Weighted cluster bounds for the spinless t–V model on a chain with pentagons and five sites per cell at n = 1/5

Spinless fermions move on an infinite one-dimensional lattice with sites A, B, C, D and E in each cell. Each cell's bonds, with the far end's cell offset in brackets, are of four types:
  α: A–C, A–C(1)
  β: B–D, D–E(1)
  γ: C–D
  δ: C–E, C–B(1)
Coordination numbers are 2 for A, B and E, 5 for C, and 3 for D.

  H = Σ_bonds [−t T_ij + V n_i n_j],

with T_ij = c†_i c_j + h.c. and n_i = c†_i c_i. Here t = 1 and V = 1.5. There are n = 1/5 fermions per site, or 1 per cell, and e is the ground-state energy per site. How well do clusters of 2 to 14 sites bound e from below?

Bounds are rounded outwards (lower ones down, upper ones up), and levels are rounded down unless marked “about”. Unless stated otherwise, gaps and percentages come from the printed numbers.

Single bonds. Sharing each site's terms equally among its bonds writes H − μ Σ n_i, with μ = −3.2, as a sum of two-site operators h.
  α, 2 per cell (1 = A, 2 = C): h = −T_12 + 1.5 n_1 n_2 + 1.6 n_1 + 0.64 n_2. With N = 0 to 2 fermions the lowest levels are 0, 1.12 − 0.04√769 ≥ 0.0107 and 3.74.
  β, 2 per cell (1 = B, 2 = D): h = −T_12 + 1.5 n_1 n_2 + 1.6 n_1 + (16/15) n_2. The levels are 0, 4/3 − (1/15)√241 ≥ 0.2983 and 25/6.
  γ, 1 per cell (1 = C, 2 = D): h = −T_12 + 1.5 n_1 n_2 + 0.64 n_1 + (16/15) n_2. The levels are 0, −0.1692 and 481/150.
  δ, 2 per cell (1 = C, 2 = E): h = −T_12 + 1.5 n_1 n_2 + 0.64 n_1 + 1.6 n_2. The levels are 0, 1.12 − 0.04√769 ≥ 0.0107 and 3.74.
A cell has ⟨Σ n_i⟩ = 1, so e ≥ [2 × (0) + 2 × (0) − 0.1692 + 2 × (0) − 3.2]/5 ≥ −0.6739.

Upper bounds come from trial states. Uncorrelated sites, filled at random, have energy 0.084. A Hartree–Fock state with about equal densities on equivalent sites gives e ≤ −0.4235. Matrix-product states of bond dimension 16 and 40 give e ≤ −0.4285 and −0.4287. A gap is the distance from a lower bound to −0.4287, relative to the energy 0.084 + 0.4287 = 0.5127 gained over the uncorrelated sites.

Anderson's clusters. Averaging a ground state over the lattice's symmetries keeps its energy and gives equivalent terms equal means. The equivalent sites are B ~ E. So if a cluster operator h has the same total coefficient, for each type of term, as one cell of H − μ Σ n_i, then 5e − μ = ⟨h⟩, which is at least the lowest level λ of h over all sectors of particle number. Each bound has its own best μ, and a cluster's means refer to a mixture of the lowest states of h with the right density. Several clusters (I, II, …) may share h, and then their λ add. In equal sharing, each of them counts once for every symmetric copy that it has per cell. The table gives the lower bound on e when each total is shared equally, and when the shares are optimized. Sites are named by position, so B1 is site B of cell 1.
row | sites | shape | bonds | largest sector | equal weights | optimized | gap | seconds
(a) | A0 C0 D0; C0 B1 D1 | path; path | 1α 1γ; 1β 1δ | 3 | −0.6429 | −0.6150 | 36% | <0.1
(b) | A0 C0 D0 B1; A0 C0 D0 E1 | star; path | 1α 1γ 1δ; 1α 1β 1γ | 6 | −0.6815 | −0.6150 | 36% | <0.1
(c) | C0 D0 C1 E1; A0 C0 B1 D1 | path; path | 1β 1γ 1δ; 1α 1β 1δ | 6 | −0.6968 | −0.6094 | 35% | <0.1
(d) | A0 C0 D0 C1 E1 | 5-ring | 2α 1β 1γ 1δ | 10 | −0.5807 | −0.5705 | 28% | <0.1
(e) | A0 C0 D0 B1 C1 E1 | 5-ring, one dangling site | 2α 1β 1γ 2δ | 20 | −0.5532 | −0.5309 | 20% | <0.1
(f) | A0 B0 C0 D0 C1 E1 | 5-ring, one dangling site | 2α 2β 1γ 1δ | 20 | −0.5787 | −0.5316 | 20% | <0.1
(g) | A0 C0 D0 B1 C1 D1 E1 | two 5-rings | 2α 2β 2γ 2δ | 35 | −0.4926 | −0.4926 | 12% | <0.1
(h) | A0 C0 B1 C1 D1 C2 E2 | 5-ring, two dangling sites | 2α 2β 1γ 2δ | 35 | −0.5364 | −0.5273 | 19% | 0.1
(i) | A0 B0 C0 D0 B1 C1 D1 E1 | two 5-rings, one dangling site | 2α 3β 2γ 2δ | 70 | −0.5032 | −0.4793 | 9.9% | 0.1
(j) | A0 C0 A1 B1 C1 D1 C2 E2 | two 5-rings | 4α 2β 1γ 2δ | 70 | −0.5205 | −0.5104 | 16% | 0.1
(k) | A0 B0 C0 D0 E0 B1 C1 D1 E1 | two 5-rings, two dangling sites | 2α 3β 2γ 3δ | 126 | −0.4848 | −0.4651 | 7.1% | 0.2
(l) | A0 B0 C0 D0 B1 C1 D1 E1 E2 | two 5-rings, two dangling sites | 2α 4β 2γ 2δ | 126 | −0.5255 | −0.4774 | 9.5% | 0.1
(m) | A0 C0 D0 A1 B1 C1 D1 E1 C2 E2 | three 5-rings | 4α 3β 2γ 3δ | 252 | −0.4871 | −0.4679 | 7.6% | 0.4
(n) | A0 C0 A1 B1 C1 D1 E1 B2 C2 E2 | two 5-rings, two dangling sites | 4α 2β 1γ 4δ | 252 | −0.4934 | −0.4672 | 7.5% | 0.2
(o) | A0 C0 D0 A1 B1 C1 D1 E1 B2 C2 D2 E2 | four 5-rings | 4α 4β 3γ 4δ | 924 | −0.4663 | −0.4499 | 4.1% | 0.6
(p) | A0 B0 C0 D0 A1 B1 C1 D1 E1 B2 C2 E2 | three 5-rings, two dangling sites | 4α 4β 2γ 4δ | 924 | −0.4827 | −0.4516 | 4.5% | 1
(q) | A0 B0 C0 D0 E0 A1 B1 C1 D1 E1 B2 C2 D2 E2 | four 5-rings, two dangling sites | 4α 5β 3γ 5δ | 3432 | −0.4673 | −0.4464 | 3.5% | 11
(r) | A0 B0 C0 D0 A1 B1 C1 D1 E1 B2 C2 D2 E2 E3 | four 5-rings, two dangling sites | 4α 6β 3γ 4δ | 3432 | −0.4834 | −0.4478 | 3.7% | 4
With equal weights (b), (c), (i), (j), (l), (m), (n), (q) and (r) each lose to some smaller cluster. Optimized, (k) with 9 sites beats every equal-weight row. At equal size, optimized (n) beats (m) despite having fewer bonds.

Number the sites as listed, from 1. Row (a) has bonds α 12, γ 23 in I and β 23, δ 12 in II. Its optimized weights, at μ = −3.07, round to
  h on I = −2 T_12 − T_23 + 3 n_1 n_2 + 1.5 n_2 n_3 + 3.07 n_1 + 1.98 n_2 + 1.47 n_3.
  h on II = −2 T_23 − 2 T_12 + 3 n_2 n_3 + 3 n_1 n_2 + 6.14 n_2 + 1.09 n_1 + 1.6 n_3.
With 0, 1, 2, … fermions the lowest levels are about 0.000, −0.002, 2.63, 11.02 on I; 0.000, −0.005, 1.77, 14.83 on II. The proved minima give e ≥ [−0.0017 − 0.0051 − 3.07]/5 ≥ −0.6154. A separate certificate, not shown, has less rounded coefficients, and its own minima over all particle numbers give −0.6150.

Row (d) has bonds α 12 14, β 35, γ 23, δ 45. Its optimized weights, at μ = −1.25, round to
  h = −1.22 T_12 − 0.78 T_14 − 2 T_35 − T_23 − 2 T_45 + 1.5 n_1 n_2 + 1.5 n_1 n_4 + 3 n_3 n_5 + 1.5 n_2 n_3 + 3 n_4 n_5 + 1.25 n_1 + 2.5 n_5 + 0.31 n_2 + 0.94 n_4 + 1.25 n_3.
The levels are about 0.00, −1.602, −1.44, 1.11, 6.49, 16.75. The proved minimum gives e ≥ [−1.6025 − 1.25]/5 = −0.5705.

Row (e) has bonds α 12 15, β 36, γ 23, δ 24 56. Its optimized weights, at μ = −1.29, round to
  h = −1.04 T_12 − 0.96 T_15 − 2 T_36 − T_23 − 1.28 T_24 − 0.72 T_56 + 1.79 n_1 n_2 + 1.21 n_1 n_5 + 3 n_3 n_6 + 1.5 n_2 n_3 + 1.36 n_2 n_4 + 1.64 n_5 n_6 + 1.29 n_1 + 0.87 n_4 + 1.71 n_6 + 1.12 n_2 + 0.17 n_5 + 1.29 n_3.
The levels are about 0.00, −1.365, −1.361, −0.60, 2.37, 8.60, 16.95. The proved minimum gives e ≥ [−1.3654 − 1.29]/5 ≥ −0.5311. A separate certificate with less rounded coefficients gives −0.5309.

Row (l) has bonds α 13 16, β 24 48 57 79, γ 34 67, δ 35 68. In its certificate, at μ = −1.29, h is the sum over rows of the coefficient times the average of the operators.
operators | equal share | mean at equal shares (uncertified) | optimized coefficient, rounded
T_ij on β bonds, total −2:
  T_24, T_79 | 1/2 | 0.04 | −0.66
  T_48, T_57 | 1/2 | 0.18 | −1.34
n_i n_j on β bonds, total 3:
  n_2 n_4, n_7 n_9 | 1/2 | 0.00 | 2.4
  n_4 n_8, n_5 n_7 | 1/2 | 0.01 | 0.6
n_i on B and E, total 2.58:
  n_2, n_9 | 1/2 | 0.01 | 0.38
  n_5, n_8 | 1/2 | 0.38 | 2.2
The terms that leave no choice add −2(T_13 + T_16)/2 − (T_34 + T_67)/2 − 2(T_35 + T_68)/2 + 3(n_1 n_3 + n_1 n_6)/2 + 1.5(n_3 n_4 + n_6 n_7)/2 + 3(n_3 n_5 + n_6 n_8)/2 + 1.29 n_1 + 1.29(n_3 + n_6)/2 + 1.29(n_4 + n_7)/2.
The levels are about 0.00, −1.096, −1.098, −1.01, −0.81, 1.08, 3.17, 6.16, 11.00, 16.95. The proved minimum gives e ≥ [−1.0983 − 1.29]/5 ≥ −0.4777. A separate certificate with less rounded coefficients gives −0.4774. Equal weights let ⟨n_5⟩ exceed ⟨n_2⟩ by 0.37, and the optimum brings both to about 0.19.

Reweighting (l) gains 0.0481, or 50% of its gap at equal weights. By the unrounded bounds of separate runs, reweighting only n_i gives 74% of that gain, only n_i n_j gives 12% and only T_ij gives 7%. Reweighting all but n_i gives 26%, all but n_i n_j gives over 99% and all but T_ij gives 83%.

The gap 0.0487 of (l) splits among the terms of H by the difference of their uncertified means:
term | coefficient per site | mean in the bound | in the best trial state | part of the gap
T_ij on α bonds | −0.4 | 0.386 | 0.292 | 0.038
T_ij on β bonds | −0.4 | 0.309 | 0.171 | 0.055
T_ij on γ bonds | −0.2 | 0.206 | 0.330 | −0.025
T_ij on δ bonds | −0.4 | 0.432 | 0.503 | −0.028
n_i n_j on α bonds | 0.6 | 0.005 | 0.017 | 0.007
n_i n_j on β bonds | 0.6 | 0.003 | 0.008 | 0.003
n_i n_j on γ bonds | 0.3 | 0.024 | 0.017 | −0.002
n_i n_j on δ bonds | 0.6 | 0.004 | 0.006 | 0.001

Result: −0.4464 ≤ e ≤ −0.4287, a gap of 3.5%. The lower bound comes from row (q), by a separate certificate that is not shown. The best mean-field energy found, −0.4235, is too high by 0.0052 to 0.0229.